The second electron miniband of a GaAs/AlGaAs superlattice with five layers in 21.5 nm

At zero in-plane momentum, an electron's envelope u(z) has H = −(d/dz) p (d/dz) + V, with p = (38.1/m) meV nm² for a relative mass m. These model layers repeat without end:

layer | material | d (nm) | V (meV) | m
1 | Al0.2Ga0.8As | 2.5 | 165 | 0.084
2 | GaAs | 7 | 0 | 0.067
3 | Al0.1Ga0.9As | 2 | 85 | 0.075
4 | Al0.4Ga0.6As | 2 | 330 | 0.1
5 | GaAs | 8 | 0 | 0.067

Enclose miniband 2 for all Bloch vectors, in meV.

All bounds are rounded outwards (lower ones down, upper ones up). Widths, gaps and percentages come from the printed bounds.

A free (Neumann) cut lets u jump, so it can only lower the levels. A hard (Dirichlet) one forces u = 0, and can only raise them. Neither leaves any dependence on the Bloch vector. Cutting all five interfaces leaves boxes with levels V + p(jπ/d)², from j = 0 if free and j = 1 if hard. Here p ≈ 453.6, 569, 508, 381, 569 and pπ²/d² ≈ 716, 115, 1253, 940, 87.7. Rounded outwards, the free levels start 0, 0, 85 and the hard ones 88, 115, 351.

Cutting through the middles of layers 1 and 4 leaves two wells.

between layers | lowest free levels ≥ | lowest hard levels ≤
1 and 4 | 33.9, 133.6 | 49.1, 191.9
4 and 1 | 31.5, 131.3 | 51.2, 206.4

Sorted, these put miniband 2 in [33.9, 51.2] and miniband 3 above 131.3, which proves a gap between them.

Each level is certified by a count. A layer's solution with end values u and w gives ⟨H − E⟩ = a(u² + w²) − 2buw, where q = √(|E − V|/p), a = pq cot qd and b = pq/sin qd (hyperbolic if E < V). Adding these forms gives an exact Schur complement, a cyclic matrix in which neighbouring interfaces couple by −b (the last by +b if u is antiperiodic). So the levels below E number Σ ⌊qd/π⌋, over layers with E > V, plus that matrix's negative pivots (Wittrick–Williams).

By Floquet theory the bottom of miniband 2 is the second antiperiodic level. At E = 44.6, with p and q unrounded in the later columns:

layer | E − V | q | qd | a | b
1 | −120.4 | 0.5152 | 1.288 | 272.17 | 139.52
2 | 44.6 | 0.2801 | 1.960 | −65.39 | 172.15
3 | −40.4 | 0.2820 | 0.564 | 280.38 | 241.02
4 | −285.4 | 0.8655 | 1.731 | 351.11 | 120.59
5 | 44.6 | 0.2801 | 2.240 | −126.08 | 203.12

From the interface before layer 1, the diagonal is 146.09, 206.78, 214.99, 631.49, 225.03 and the corner entry 203.12. These rounded entries have pivots 146, 73.5, −188, 940, 2.7, of the same signs as the exact ones, so the count is 0 + 1 = 1 and the bottom is above 44.6.

The top of miniband 2 is the second periodic level. At E = 49.8:

layer | E − V | q | qd | a | b
1 | −115.2 | 0.5040 | 1.260 | 268.59 | 141.04
2 | 49.8 | 0.2959 | 2.072 | −92.09 | 191.83
3 | −35.2 | 0.2632 | 0.526 | 277.04 | 242.64
4 | −280.2 | 0.8576 | 1.715 | 348.60 | 121.52
5 | 49.8 | 0.2959 | 2.367 | −172.11 | 240.71

From the interface before layer 1, the diagonal is 96.48, 176.50, 184.95, 625.64, 176.49 and the corner entry −240.71. These rounded entries have pivots 96.5, −29.7, 1425, 584, −3.4, of the same signs as the exact ones, so the count is 0 + 2 = 2 and the top is below 49.8.

Bisecting on the same count gives the levels for each choice of cut:

cut at | bottom ≥ | top ≤ | excess over the last row's width | time
every interface | 0 | 115 | 2155% | –
every barrier | 33.9 | 51.2 | 239% | 0.3 s
middle of layer 1 only | 36.2 | 49.8 | 167% | 80 ms on average
middle of layer 2 only | 38.7 | 132.6 | 1741% | –
middle of layer 3 only | 41.6 | 57.5 | 212% | –
middle of layer 4 only | 44.46 | 50.13 | 11% | –
middle of layer 5 only | 43.0 | 127.5 | 1557% | –
no cut | 44.66 | 49.76 | – | 65 ms

With no cut, the bottom is also at most 44.67 and the top at least 49.75, so the width lies in [5.08, 5.10]. Miniband 1 ends in [36.18, 36.19], so the gap below lies in [8.47, 8.49]. Miniband 3 starts in [132.72, 132.73], so the gap above lies in [82.96, 82.98].